Free energy of a mixed-spin Heisenberg cluster of seven sites

Quantum spins a of size 5/2 and b, c, d, e, f, g of size 1/2 have H = ΣJ S·S′ = a·b + a·c + a·d + a·f + 3 (b·f + b·g + c·e + d·e). With ħ and Boltzmann's constant 1, bound F = −T ln Z at T = 3.

Bounds are rounded outwards (lower ones down, upper ones up), and the gaps between them come from the printed numbers.

There are 6 × 2⁶ = 384 states. With X = S(S + 1) = 35/4 and 3/4, the means mₙ of Hⁿ over them are m₁ = 0, m₂ = ΣJ²XX′/3 = (4×(3/4)×(35/4) + 4×9×(3/4)²)/3 = 31/2 and, with one triangle, abf, m₃ = (2/3)ΣΠ(JX) − ΣJ³XX′/6 = (2/3)(945/64) − 87/6 = −149/32. Exact integer traces give the next ones as 19815/32, −95035/128, 4524059/128, −22660827/256.

Adding angular momenta, a·(b + c + d + f) ≥ −7, 3 b·(f + g) ≥ −3 and 3 e·(c + d) ≥ −3, so H ≥ −13. Parallel spins give the ceiling 8.

Z/384 is the mean over the spectrum of φ(x) = exp(−(1/3)x), whose derivatives alternate in sign. A Gauss, Radau or Lobatto rule replaces the spectrum by a few weighted nodes with the same first K moments. It fixes none, one or both of those two ends as nodes, and the others are the roots of an orthogonal polynomial. By Hermite's remainder it overestimates Z if it has a node at −13, and otherwise underestimates it.
K = 2: Radau gives (31/369) φ(−13) + (338/369) φ(31/26) ≈ 6.401 + 0.616, so F ≥ −23.697.
   Radau gives (128/159) φ(−31/16) + (31/159) φ(8) ≈ 1.5357 + 0.0135, so F ≤ −19.165.
K = 3: Lobatto gives 0.034864 φ(−13) + 0.8237 φ(−777/944) + 0.1414 φ(8) ≈ 2.657 + 1.084 + 0.010, so F ≥ −21.818.
   Gauss, from the roots of 496x² + 149x − 7688, gives 0.4809 φ(−4.090) + 0.5191 φ(3.790) ≈ 1.880 + 0.147, so F ≤ −19.971.
K = 4: Radau, from the roots of 791456x² − 1437648x − 10269971, gives 0.01405 φ(−13) + 0.5889 φ(−2.807) + 0.3970 φ(4.623) ≈ 1.071 + 1.501 + 0.085, so F ≥ −20.784.
   Radau, from the roots of 269312x² + 1111920x − 2176739, gives 0.283960 φ(−5.57781) + 0.6326 φ(1.449) + 0.08339 φ(8) ≈ 1.8228 + 0.3903 + 0.0058, so F ≤ −20.242.
K = 5: Lobatto, from the roots of x² + 2.0935x − 9.7578, gives 0.0065445 φ(−13) + 0.38598 φ(−4.3412) + 0.5388 φ(2.248) + 0.06872 φ(8) ≈ 0.4987 + 1.6407 + 0.2547 + 0.0048, so F ≥ −20.477.
   Gauss, from the roots of x³ + 1.28261x² − 39.5643x − 15.2242, gives 0.163456 φ(−6.78389) + 0.60858 φ(−0.3815) + 0.22796 φ(5.883) ≈ 1.5684 + 0.6911 + 0.0321, so F ≤ −20.339.
K = 6: Radau, from the roots of x³ − 1.38274x² − 34.7228x + 19.3615, gives 0.0034324 φ(−13) + 0.25035 φ(−5.5297) + 0.57101 φ(0.5503) + 0.17521 φ(6.362) ≈ 0.262 + 1.581 + 0.475 + 0.021, so F ≥ −20.402.
   Radau, from the roots of x³ + 6.40293x² − 18.4238x − 56.6096, gives 0.089926 φ(−7.8324) + 0.48818 φ(−2.0671) + 0.36898 φ(3.4965) + 0.052912 φ(8) ≈ 1.224 + 0.972 + 0.115 + 0.004, so F ≤ −20.370.

Twenty traces took 0.04 s. Gaps are relative to −T ln 384 − F, which is 2.53 at the last row's midpoint.
K | F ≥ | F ≤ | gap
6 | −20.402 | −20.370 | 1.3%
7 | −20.3816 | −20.3759 | 0.23%
8 | −20.37832 | −20.37732 | 0.040%
9 | −20.37768 | −20.37753 | 0.0059%
10 | −20.377589 | −20.377568 | 0.00083%
11 | −20.3775746 | −20.3775722 | 9.5×10⁻⁵%
For the lower bound at K = 6, the bond-by-bond floor −16 gives −20.421, and the floor −9.94 from a certified diagonalization gives −20.386.

The susceptibility has χT = tr M²e^(−H/T)/Z, with M = ΣSᶻ. The same rules bound that trace, on the spectrum weighted by M², and it is divided by the opposite bound on Z. The mean of M² over all states is ΣX/3 = 53/12, that of M²H is (2/9)ΣJXX′ = 22/3, and higher powers of H give 3827/48, 108695/384, 1272109/384, 21230069/1536. With K = 12:
T | F ≥ | F ≤ | χT ≥ | χT ≤
12 | −72.057 | −72.056 | 3.847 | 3.848
6 | −36.999 | −36.998 | 3.369 | 3.370
3 | −20.378 | −20.377 | 2.671 | 2.672
3/2 | −13.458 | −13.456 | 1.975 | 1.977
3/4 | −11.24 | −11.17 | 1.40 | 1.75